# A lower bound that keeps the on-site repulsion, by freezing one spin at a time: one C–H σ bond and one Zn–C σ bond of dimethylzinc with its C3–H9 bond stretched to 2.65 Å

Dimethylzinc (C₂H₆Zn, SMILES C[Zn]C, with its heavy atoms numbered from the left), with its C3–H9 bond stretched from 1.09 to 2.65 Å. Bond lengths in Å: Zn–C3 2.04; C3–H7 1.09. We keep 4 electrons in 4 atom-centred combinations of RHF/def2-SVP orbitals, and freeze the other 44. They are 1 = sp(C3→H7), 2 = s(H7), 3 = sp(Zn→C3), 4 = sp(C3→Zn). Only the Coulomb integrals (pp|qq) and the larger exchange integrals (pq|pq) are kept, and the mean field of the others is included in h.

H = Σ h_pq E_pq + ½ Σ (pq|rs) (E_pq E_rs − δ_qr E_ps), where E_pq = a†_p↑ a_q↑ + a†_p↓ a_q↓. It is defined by these rounded integrals, in units of 10 millihartree, with h_pq = h_qp and (pq|rs) = (qp|rs) = (rs|pq). Any others are zero.
h11 = −199, h22 = −151, h33 = −97, h44 = −187, h12 = −40, h13 = −3, h14 = −9, h23 = −11, h24 = −1, h34 = −31
(11|11) = 80, (11|22) = 50, (11|33) = 30, (11|44) = 58, (22|22) = 81, (22|33) = 23, (22|44) = 35, (33|33) = 37, (33|44) = 35, (44|44) = 71
(14|14) = 5

Proved bounds are rounded outwards, gaps and percentages come from the printed bounds, and a number after “at most” is rounded up. Means, estimates and other approximate numbers below are rounded one at a time, so a list of them can miss its exact total in the last digit, and one that shows as zero may just be small.

The aim is to bound the lowest energy E of 4 electrons from below, by an argument whose matrices have only one row for each orbital. Write n1 = E_11, T12 = E_12 + E_21 and so on, and |A|² = A†A.

## A trial state

For an upper bound use a Gutzwiller state ψ. Start from the determinant with these molecular orbitals, given as unnormalized combinations of orbitals 1 to 4:
two electrons in each of (20, 17, 1, 0) and (0, 0, 11, 20)
Expand it in occupations of the original orbitals, and multiply each term by g_p for every doubly occupied p, with g = (0.8, 0.85, 0.95, 0.8).
Summing exactly over its 25 determinants gives, for the occupations and the main hops,
⟨n1⟩ ≈ 1.11, ⟨n2⟩ ≈ 0.89, ⟨n3⟩ ≈ 0.58, ⟨n4⟩ ≈ 1.42, ⟨T12⟩ ≈ 1.95, ⟨T14⟩ ≈ −0.05, ⟨T23⟩ ≈ 0.08, ⟨T34⟩ ≈ 1.80
The one-electron part of H has the mean −811.16 and the repulsion 277.74, both rounded up, so E ≤ −533.42.

## Dropping the fluctuations

Measure the charges from round values near their means, δn = n − (1.1, 0.9, 0.6, 1.4), and let W = ½ Σ (pp|qq) δn_p δn_q, summed over all p and q. Each exchange integral contributes ½ (pq|pq)(T_pq² − n_p − n_q) to H. Centre its square in the same way, and let
X = 2.5(T14 + 0.1)²
Then
H − W − X = −402.01 − 9.3 n1 − 0.8 n2 + 9.4 n3 − 9.3 n4 − 40 T12 − 3 T13 − 9.5 T14 − 11 T23 − T24 − 31 T34
Call the matrix of this one-electron operator F. Its eigenvalues, rounded down and checked exactly, are −52.46, −25.3, 25.48 and 42.26. The Coulomb matrix (pp|qq) is positive definite, so dropping W and X and filling the lowest levels gives Onsager's bound, E ≥ −402.01 − 2·52.46 − 2·25.3 = −557.53.

That is about 24.11 below the upper bound, and ⟨W⟩ in ψ accounts for 19.28 of it, because hopping keeps the charges fluctuating:
⟨δn1²⟩ ≈ 0.40, ⟨δn2²⟩ ≈ 0.40, ⟨δn3²⟩ ≈ 0.37, ⟨δn4²⟩ ≈ 0.37

## How much on-site repulsion can be kept

The next argument can handle on-site terms ½ u_p δn_p², so take as much of them out of W as leaves the rest a sum of squares. Then Σ u_p c_p² can't exceed Σ (pp|qq) c_p c_q for any charges c that add up to zero. The tightest limits from moving one charge between two orbitals, along with the tightest for each orbital, are
u1 + u2 ≤ 61, u1 + u3 ≤ 57, u1 + u4 ≤ 35, u3 + u4 ≤ 38
W is smallest on a pattern of charges near c = (−2, 1, −2, 3), which gives the limit 4 u1 + u2 + 4 u3 + 9 u4 ≤ 230.
Each unit of u_p gains about ½ ⟨δn_p²⟩, and the estimates here use unrounded values. Equal values can go up to about 12.6, for an estimated gain of 9.7. By this estimate, it is better to spend where the fluctuation is largest for its coefficient in these limits. Within the limits from every possible c, we maximize a weighted sum of the √(u_p + ū), where ū is the limit for equal values. We try weighting by the fluctuations, and then by how fast each u_p raises the next argument's bound, and keep the u with the higher bound. Tuning numerically gives
u = (13, 29, 17, 5), with an estimated gain of 12.5.
With these values, the rest of W is smallest on a pattern of charges near c = (−1, 1, −1, 1), which gives the limit u1 + u2 + u3 + u4 ≤ 67.
The δn add up to zero, so eliminate δn4 from W′ = W − ½ Σ u_p δn_p² and complete the square in each of the others in turn. The weights are about 8.5, 8.4 and 1.1, all positive, so W′ ≥ 0, and dropping it leaves a Hubbard model.

## Freezing one spin at a time

Let z_p = n_p − 1 and s_pσ = 2 a†_pσ a_pσ − 1, which is ±1. Then ½ u_p z_p² = Δ_p (1 + s_p↑ s_p↓), with Δ = u/4. Following Langer and Mattis, give half of this interaction to each spin. The up electrons then move in a potential ±Δ_p that the down electrons set:
K↑ = Σ M_pq (a†_p↑ a_q↑ − ½ δ_pq), with M_pq = f_pq + δ_pq Δ_p s_p↓,
and likewise for K↓. Off the diagonal, f = F. On it, f_pp = F_pp − u_p z̄_p − μ − v_p, where z̄ = z − δn is roughly the mean of z, and μ is a chemical potential, which is tuned, and usually puts zero between the filled and empty eigenvalues of f, or near a half-filled one. The terms v_p z_p are held back to cancel ones that the squares will produce, so v is adjusted to match those, both before and after the squares are rounded. Take
Δ = (3.25, 7.25, 4.25, 1.25)
z̄ = (0.1, −0.1, −0.4, 0.4)
μ = −3
v = (−0.5, 0.7, 1.9, −0.4)
Then f has the diagonal (−7.1, 4.4, 17.3, −7.9). The constant gains tr F + Σ Δ + ½ Σ u z̄² + μ Σ z, and becomes −402.01 − 10 + 16 + 1.97 = −394.04. So
H ≥ K↑ + K↓ − 394.04 − 0.5 z1 + 0.7 z2 + 1.9 z3 − 0.4 z4

For two vectors χ and φ, let C = Σ χ_p a_p↑ and B = Σ (Mφ)_p a_p↑. The s_p↓ commute with every a_q↑, so B†B + BB† is just |Mφ|², and the terms with six fermion operators cancel between these two squares:
|wC + B|² + |wC† − B†|² = w² |χ|² + |Mφ|² + w ([C†, B] + [B†, C])
If the χ and φ run over dual bases, the commutators add up to 4K↑. Since s² = 1, |Mφ|² = φ·Qφ + 2 Σ Δ_p φ_p (fφ)_p s_p↓, where Q = f² + Δ². So, dividing by 4w and adding the two spins,
K↑ + K↓ ≥ −Σ (w |χ|² + φ·Qφ/w)/2 − Σ r_p z_p, with r_p = Δ_p Σ φ_p (fφ)_p/w,
where the unlabelled sums run over the basis, and each member has its own w > 0. Call the first sum the cost. The lower triangle of Q, rounded, is
1: 1760
2: 151, 1794
3: 704, −88, 1408
4: 276, 725, −252, 1116

## Choosing the basis

The simplest choice makes χ = φ each orbital in turn, with w = √Q_pp. The cost is then about 42.0 + 42.4 + 37.5 + 33.4 = 155.3, which would give about −549.3 if the terms in z still cancelled. That wastes the off-diagonal part of Q. Replacing the basis vector φ⁽ᵏ⁾ by φ⁽ᵏ⁾ − x φ⁽ʲ⁾, and χ⁽ʲ⁾ by χ⁽ʲ⁾ + x χ⁽ᵏ⁾, keeps the bases dual. To second order it is best at x = Q_jk/(w_j (w_j + w_k)), where it gains Q_jk²/(2 w_j w_k (w_j + w_k)). These are the pairs with a Q_jk that is not rounded to zero, or the twelve largest if there are more, worked out from the unrounded Q.

| j, k | x | estimated gain |
| --- | --- | --- |
| 1, 2 | 0.04 | 0.08 |
| 1, 3 | 0.21 | 1.98 |
| 1, 4 | 0.09 | 0.36 |
| 2, 3 | −0.03 | 0.03 |
| 2, 4 | 0.23 | 2.45 |
| 3, 4 | −0.09 | 0.36 |

No basis can bring the cost below the trace of √Q, which is about 149.2. That is reached when Σ w χχᵀ = √Q, so take the χ from completing squares in √Q, which to first order gives the x above. We choose the basis before the last adjustment of v, and so with a Q slightly different from the one shown. The dual vectors φ form a triangular matrix. Round it to one decimal, move entries below its diagonal by 0.1 where that lowers the cost, and drop those that gain almost nothing. The χ are then the exact duals of the φ, and are shown rounded. Each w is near √(φ·Qφ/|χ|²), and each cost (w |χ|² + φ·Qφ/w)/2 is rounded up.

| φ | χ | φ·Qφ | w | cost |
| --- | --- | --- | --- | --- |
| (1, 0, 0, 0) | (1, 0, 0.2, 0.08) | 1760 | 41 | 42.92 |
| (0, 1, 0, 0) | (0, 1, 0, 0.2) | 1794 | 42 | 43.2 |
| (−0.2, 0, 1, 0) | (0, 0, 1, −0.1) | 1197 | 34 | 34.78 |
| (−0.1, −0.2, 0.1, 1) | (0, 0, 0, 1) | 820 | 29 | 28.64 |

They give r ≈ (−0.520, 0.709, 1.845, −0.425). Since |z_p| ≤ 1, what is left of Σ (v_p − r_p) z_p is at least −0.11. Hence
E ≥ −394.04 − 42.92 − 43.2 − 34.78 − 28.64 − 0.11 = −543.69
which closes 57% of the gap between Onsager's bound and the upper bound.

## Where the slack is

The lower bound is at most 10.27 below the upper bound. Evaluating each nonnegative part in ψ shows where that slack lies.

| part | slack |
| --- | --- |
| W′, the repulsion that was dropped | 6.78 |
| X, the exchange squares | 2.39 |
| the squares of the first row | 0.40 |
| the squares of the second row | 0.12 |
| the squares of the third row | 0.14 |
| the squares of the fourth row | 0.32 |
| rounding, and the leftover terms in z | 0.12 |

## Result

So −543.69 ≤ E ≤ −533.42 is proved for this Hamiltonian. The window is 10.27 wide (about 103 millihartree). Diagonalizing in floating point gives E ≈ −533.75, which isn't part of the proof.

# The same method for 6 electrons in 6 orbitals of the penta-2,4-dieniminium ion with its C4–C5–N–H13 dihedral at 80°

The penta-2,4-dieniminium ion (C₅H₈N⁺, SMILES C=C/C=C/C=[NH2+], with its heavy atoms numbered from the left), turned about its C5–N bond so that the dihedral C4–C5–N–H13 is 80° (from 0°). Bond lengths in Å: C1–C2 1.34; C3–C4 1.37; C4–C5 1.40. We keep 6 electrons in 6 atom-centred combinations of RHF/6-31G orbitals, and freeze the other 38. They are 1 = p(C1), 2 = p(C2), 3 = p(C3), 4 = p(C4), 5 = p(C5), 6 = p(N). Only the Coulomb integrals (pp|qq) are kept, and the mean field of the others is included in h.

H = Σ h_pq E_pq + ½ Σ (pq|rs) (E_pq E_rs − δ_qr E_ps), where E_pq = a†_p↑ a_q↑ + a†_p↓ a_q↓. It is defined by these rounded integrals, in units of 10 millihartree, with h_pq = h_qp and (pq|rs) = (qp|rs) = (rs|pq). Any others are zero.
h11 = −128, h22 = −154, h33 = −164, h44 = −173, h55 = −172, h66 = −193, h12 = −15, h13 = 1, h23 = −13, h24 = 1, h25 = 1, h34 = −14, h45 = −15, h56 = −3
(11|11) = 62, (11|22) = 33, (11|33) = 20, (11|44) = 14, (11|55) = 11, (11|66) = 9, (22|22) = 63, (22|33) = 32, (22|44) = 20, (22|55) = 14, (22|66) = 11, (33|33) = 64, (33|44) = 33, (33|55) = 21, (33|66) = 15, (44|44) = 62, (44|55) = 32, (44|66) = 22, (55|55) = 62, (55|66) = 34, (66|66) = 65

The aim is to bound the lowest energy E of 6 electrons from below, by an argument whose matrices have only one row for each orbital.

## A trial state

For an upper bound use a Gutzwiller state ψ. Start from the determinant with these molecular orbitals, given as unnormalized combinations of orbitals 1 to 6:
two electrons in each of (1, 0, −2, −1, 4, 50), (−8, 0, 32, 50, 40, −1) and (50, 49, 24, −1, −7, 0)
Expand it in occupations of the original orbitals, and multiply each term by g_p for every doubly occupied p, with g = (0.45, 0.9, 0.65, 0.85, 0.5, 0.9).
Summing exactly over its 400 determinants gives, for the occupations and the main hops,
⟨n1⟩ ≈ 0.76, ⟨n2⟩ ≈ 1.04, ⟨n3⟩ ≈ 0.60, ⟨n4⟩ ≈ 1.02, ⟨n5⟩ ≈ 0.60, ⟨n6⟩ ≈ 1.98, ⟨T12⟩ ≈ 1.61, ⟨T23⟩ ≈ 0.89, ⟨T34⟩ ≈ 1.19, ⟨T45⟩ ≈ 1.45
The one-electron part of H has the mean −1092.808 and the repulsion 360.252, both rounded up, so E ≤ −732.55.

## Dropping the fluctuations

Measure the charges from round values near their means, δn = n − (0.8, 1, 0.6, 1, 0.6, 2), and let W = ½ Σ (pp|qq) δn_p δn_q, summed over all p and q. Then
H − W = −520.86 − 25.8 n1 − 26.5 n2 − 34 n3 − 27.8 n4 − 30.4 n5 − 25.9 n6 − 15 T12 + T13 − 13 T23 + T24 + T25 − 14 T34 − 15 T45 − 3 T56
Its eigenvalues, rounded down and checked exactly, are −53.26, −43.67, −31.33, −25.44, −12.57 and −4.16. The Coulomb matrix (pp|qq) is positive definite, so dropping W and filling the lowest levels gives Onsager's bound, E ≥ −520.86 − 2·53.26 − 2·43.67 − 2·31.33 = −777.38.

That is about 44.83 below the upper bound, and ⟨W⟩ in ψ accounts for 28.57 of it, because hopping keeps the charges fluctuating:
⟨δn1²⟩ ≈ 0.30, ⟨δn2²⟩ ≈ 0.37, ⟨δn3²⟩ ≈ 0.34, ⟨δn4²⟩ ≈ 0.40, ⟨δn5²⟩ ≈ 0.31, ⟨δn6²⟩ ≈ 0.02

## How much on-site repulsion can be kept

The next argument can handle on-site terms ½ u_p δn_p², so take as much of them out of W as leaves the rest a sum of squares. Then Σ u_p c_p² can't exceed Σ (pp|qq) c_p c_q for any charges c that add up to zero. The tightest limits from moving one charge between two orbitals, along with the tightest for each orbital, are
u1 + u2 ≤ 59, u2 + u3 ≤ 63, u3 + u4 ≤ 60, u4 + u5 ≤ 60, u5 + u6 ≤ 59
W is smallest on a pattern of charges near c = (−1, 2, −3, 3, −2, 1), which gives the limit u1 + 4 u2 + 9 u3 + 9 u4 + 4 u5 + u6 ≤ 659.
Equal values can go up to about 23.4, for an estimated gain of 20.4. Tuning numerically gives
u = (39, 16, 28, 18, 31, 0), with an estimated gain of 22.1.
With these values, the rest of W is smallest on a pattern of charges near c = (2, −2, 1, 0, −1, 0), which gives the limit 4 u1 + 4 u2 + u3 + u5 ≤ 284.
The δn add up to zero, so eliminate δn6 from W′ = W − ½ Σ u_p δn_p² and complete the square in each of the others in turn. The weights are about 35, 1.5, 7.4, 1.4 and 0.33, all positive, so W′ ≥ 0, and dropping it leaves a Hubbard model.

## Freezing one spin at a time

Take
Δ = (9.75, 4, 7, 4.5, 7.75, 0)
z̄ = (−0.2, 0, −0.4, 0, −0.4, 1)
μ = −26
v = (2.2, −0.4, 1.1, −0.6, 2.1, 0)
Then f has the diagonal (5.8, −0.1, 2.1, −1.2, 5.9, 0.1). The constant gains tr F + Σ Δ + ½ Σ u z̄² + μ Σ z, and becomes −520.86 − 170.4 + 33 + 5.5 = −652.76. So
H ≥ K↑ + K↓ − 652.76 + 2.2 z1 − 0.4 z2 + 1.1 z3 − 0.6 z4 + 2.1 z5

The lower triangle of Q, rounded, is
1: 355
2: −99, 412
3: 203, −55, 419
4: −29, 166, −26, 444
5: −15, −9, 197, −70, 330
6: 0, −3, 0, 45, −18, 9

## Choosing the basis

The simplest choice makes χ = φ each orbital in turn, with w = √Q_pp. The cost is then about 18.8 + 20.3 + 20.5 + 21.1 + 18.2 + 3.0 = 101.9, which would give about −754.7 if the terms in z still cancelled. That wastes the off-diagonal part of Q. These are the pairs with a Q_jk that is not rounded to zero, or the twelve largest if there are more, worked out from the unrounded Q.

| j, k | x | estimated gain |
| --- | --- | --- |
| 1, 2 | −0.13 | 0.32 |
| 1, 3 | 0.27 | 1.36 |
| 1, 4 | −0.04 | 0.03 |
| 1, 5 | −0.02 | 0.01 |
| 2, 3 | −0.07 | 0.09 |
| 2, 4 | 0.20 | 0.78 |
| 2, 5 | −0.01 | 0.00 |
| 3, 4 | −0.03 | 0.02 |
| 3, 5 | 0.25 | 1.35 |
| 4, 5 | −0.08 | 0.16 |
| 4, 6 | 0.09 | 0.67 |
| 5, 6 | −0.05 | 0.14 |

No basis can bring the cost below the trace of √Q, which is about 95.7. That is reached when Σ w χχᵀ = √Q, so take the χ from completing squares in √Q, which to first order gives the x above.

| φ | χ | φ·Qφ | w | cost |
| --- | --- | --- | --- | --- |
| (1, 0, 0, 0, 0, 0) | (1, −0.1, 0.3, −0.02, −0.08, −0.05) | 354.7 | 18 | 19.84 |
| (0.1, 1, 0, 0, 0, 0) | (0, 1, 0, 0.2, −0.02, −0.078) | 395.86 | 19 | 20.36 |
| (−0.3, 0, 1, 0, 0, 0) | (0, 0, 1, 0, 0.4, 0.06) | 329.6 | 17 | 19.59 |
| (0, −0.2, 0, 1, 0, 0) | (0, 0, 0, 1, −0.1, 0.11) | 393.9 | 20 | 20.07 |
| (0.2, 0, −0.4, 0.1, 1, 0) | (0, 0, 0, 0, 1, −0.1) | 206.5 | 14 | 14.45 |
| (0.1, 0.1, −0.1, −0.1, 0.1, 1) | (0, 0, 0, 0, 0, 1) | 4.2 | 2 | 2.05 |

They give r ≈ (2.138, −0.420, 1.153, −0.648, 2.122, 0.000). Since |z_p| ≤ 1, what is left of Σ (v_p − r_p) z_p is at least −0.21. Hence
E ≥ −652.76 − 19.84 − 20.36 − 19.59 − 20.07 − 14.45 − 2.05 − 0.21 = −749.33
which closes 63% of the gap between Onsager's bound and the upper bound.

## Where the slack is

The lower bound is at most 16.78 below the upper bound.

| part | slack |
| --- | --- |
| W′, the repulsion that was dropped | 6.48 |
| the squares of the first row | 0.83 |
| the squares of the second row | 0.71 |
| the squares of the third row | 2.79 |
| the squares of the fourth row | 0.62 |
| the squares of the fifth row | 3.27 |
| the squares of the sixth row | 1.84 |
| rounding, and the leftover terms in z | 0.24 |

## Result

So −749.33 ≤ E ≤ −732.55 is proved for this Hamiltonian. The window is 16.78 wide (about 168 millihartree). Diagonalizing in floating point gives E ≈ −732.97, which isn't part of the proof.